Ground-space overlaps and the gap of a 5-state chain with a matrix-product ground state

On an infinite chain with the states |0⟩, |1⟩, |2⟩, |3⟩, |4⟩, Ω has amplitudes ⋯A(s₁)A(s₂)⋯, where
A(0) = [[0,0,1], [1,0,0], [0,−1,0]]
A(1) = [[0,2,0], [0,0,−2], [1,0,0]]
A(2) = [[0,1,0], [0,0,2], [2,0,0]]
A(3) = [[2,0,0], [0,2,0], [0,0,−2]]
A(4) = [[2,0,0], [0,2,0], [0,0,1]]
In H = Σhᵢ, each h projects 2 adjacent sites on the kernel of their density matrix in Ω. Bound the bulk gap Δ.

All bounds are rounded outwards (lower ones down, upper ones up). Percentages come from the printed bounds.

The entries of A(s₁)A(s₂) give the 2-site states that occur in Ω:
(1,1): |01⟩ + 2|02⟩ + 2|10⟩ + |20⟩ + 4|33⟩ + 4|34⟩ + 4|43⟩ + 4|44⟩
(1,2): −|00⟩ + 4|13⟩ + 4|14⟩ + 2|23⟩ + 2|24⟩ + 4|31⟩ + 2|32⟩ + 4|41⟩ + 2|42⟩
(1,3): −2|03⟩ + |04⟩ − 4|11⟩ + 4|12⟩ − 2|21⟩ + 2|22⟩ + 2|30⟩ + 2|40⟩
(2,1): 2|03⟩ + 2|04⟩ − 2|11⟩ − 4|12⟩ + 2|21⟩ + 4|22⟩ + 2|30⟩ + 2|40⟩
(2,2): 2|01⟩ + |02⟩ + 2|10⟩ − 2|20⟩ + 4|33⟩ + 4|34⟩ + 4|43⟩ + 4|44⟩
(2,3): |00⟩ + 4|13⟩ − 2|14⟩ − 4|23⟩ + 2|24⟩ − 4|31⟩ + 4|32⟩ − 4|41⟩ + 4|42⟩
(3,1): −|00⟩ + 2|13⟩ + 2|14⟩ + 4|23⟩ + 4|24⟩ − 2|31⟩ − 4|32⟩ + |41⟩ + 2|42⟩
(3,2): −2|03⟩ − 2|04⟩ + 2|11⟩ + |12⟩ + 4|21⟩ + 2|22⟩ + 2|30⟩ − |40⟩
(3,3): 2|01⟩ − 2|02⟩ + |10⟩ + 2|20⟩ + 4|33⟩ − 2|34⟩ − 2|43⟩ + |44⟩
They span 9 of 25 dimensions. Products of length 2 span all 3×3 matrices and 3 sites have exactly 9 zero-energy states. So on any longer stretch those differ only by their end indices, and Ω is the infinite chain's only one.

Lower bounds. Let εₘ be the least nonzero level of m consecutive terms with open ends. Terms more than 1 apart commute, so their products are ≥ 0, and ‖h‖ ≤ 1. Squaring the block and adding its translates, as Knabe did, then gives Δ ≥ (mεₘ − 1)/(m − 1), which no length below makes positive. A semidefinite program also looks for a γ for which H² − γH splits into positive m-term pieces and positive distant products, so Δ ≥ γ.
m | largest matrix | εₘ ≥ | unknowns in the program | γ | seconds
2 | 42 | 0.0857 | 51 | fails (≈ −0.56) | 0.05
3 | 209 | 0.0730 | 2301 | fails (≈ −0.012) | 5

The transfer map E(X) = ΣA(s)XA(s)ᵀ is [[8,5,1], [1,8,8], [5,1,5]] on X₁₁,X₂₂,X₃₃ and [[8,−2,1], [−1,−2,2], [4,−1,−2]] on X₁₂,X₂₃,X₃₁ (likewise transposed). From (x − 14)(x² − 7x + 28)(x³ − 4x² − 32x − 45)² = 0 its top eigenvalue is λ = 14, with left eigenvector L = diag(1, 1, 1) and right R = diag(46, 49, 31). The next in modulus is 8.43, so the correlation length is 1.97.

Inner products of n-site ground states are entries of Eⁿ, here block by block:
E²: [[74,81,53], [56,77,105], [66,38,38]]; [[70,−13,2], [2,4,−9], [25,−4,6]]
E³: [[938,1071,987], [1050,1001,1197], [756,672,560]]; [[581,−116,40], [−24,−3,28], [228,−48,5]]
They fix δ = ‖G_XY G_YZ − G_XYZ‖, where G projects on the zero-energy states of adjacent stretches X, Y, Z. Following Fannes, Nachtergaele and Werner, cover the chain by blocks XY of m terms, s = |X| = |Z| sites apart. Each is at least εₘ(1 − G), and those projectors add up to an operator with gap at least 1 − 2δ. Averaging over the s placements gives Δ ≥ (s/m)εₘ(1 − 2δ):
2+1+2 sites: δ ≤ 0.809, no bound
2+2+2 sites: δ ≤ 0.505, no bound
Longer blocks need no diagonalization, as H_XYZ ≥ (H_XY + H_YZ)/2 has at least (1 − δ)/2 times the gap of its parts. On 2+2+2 sites δ ≤ 0.505, so ε₅ ≥ 0.0180. Then 3+3+3 sites have δ ≤ 0.257, so Δ ≥ (3/5)·0.0180·0.486 ≥ 0.00524.
Nachtergaele's martingale method instead sorts an excitation by the leftmost site Z at which it leaves the ground space. If YZ has n sites and m terms, X is infinite and δ√n < 1, then Δ ≥ εₘ(1 − δ√n)²/m:
∞+2+1 sites: δ ≤ 0.464, δ√3 ≤ 0.804, Δ ≥ 0.0857·0.196²/2 ≥ 0.00164
∞+3+1 sites: δ ≤ 0.29, δ√4 ≤ 0.58, Δ ≥ 0.0730·0.42²/3 ≥ 0.00429

One site has density matrix [[42,0,0,0,0], [0,122,22,0,0], [0,22,119,0,0], [0,0,0,168,106], [0,0,0,106,137]]/588. A single mode Σₓe^(ikx)(Oₓ − ⟨O⟩)Ω is orthogonal to Ω, so Δ is at most its energy f/S, where f and S are the Fourier sums over all x of ⟨O₀†HOₓ⟩ and of the connected Cₓ = ⟨O₀†Oₓ⟩. Cₓ and S come from unrounded values. The 9 best distinct bounds from the |s⟩⟨t| (all of these have ⟨O⟩ = 0), with k the best multiple of π/2 or π/3 for each O:
O | C₀, C₁, C₂ | f | k | S | Δ ≤
|1⟩⟨0| | 1/14, 25/1764, 0.00124 | 0.0745 + 0.00736 cos k | 0 | 0.113 | 0.725
|1⟩⟨3| | 2/7, 13/3087, 0.0166 | 0.2788 − 0.06895 cos k | 0 | 0.3689 | 0.569
|1⟩⟨4| | 137/588, 281/6174, 25/1176 | 0.206 − 0.00244 cos k | 0 | 0.436 | 0.467
|2⟩⟨3| | 2/7, −37/882, 0.0113 | 0.2776 − 0.01241 cos k | π | 0.3963 | 0.732
|3⟩⟨0| | 1/14, −17/3087, 20/2401 | 0.07588 − 0.02032 cos k | 0 | 0.09819 | 0.566
|3⟩⟨1| | 61/294, 13/3087, 0.0166 | 0.2252 − 0.03672 cos k | 0 | 0.2906 | 0.649
|3⟩⟨2| | 17/84, −37/882, 0.0113 | 0.2056 − 0.02497 cos k | π | 0.3129 | 0.737
|4⟩⟨0| | 1/14, 43/3087, 0.00743 | 0.0952 + 0.0155 cos k | 0 | 0.137 | 0.809
|4⟩⟨1| | 61/294, 281/6174, 25/1176 | 0.265 + 0.0363 cos k | 0 | 0.410 | 0.735
Optimizing a plane wave of one tensor that replaces the A's on 1, 2, 3 sites (36, 180, 900 parameters, 4 s) gives Δ ≤ 0.0547, 0.0452, 0.0438 at k = 0.

So 0.00524 ≤ Δ ≤ 0.0438, a width of 88% of the upper bound. Overlapping blocks reach 12% of the upper bound, and the martingale method 9.8%.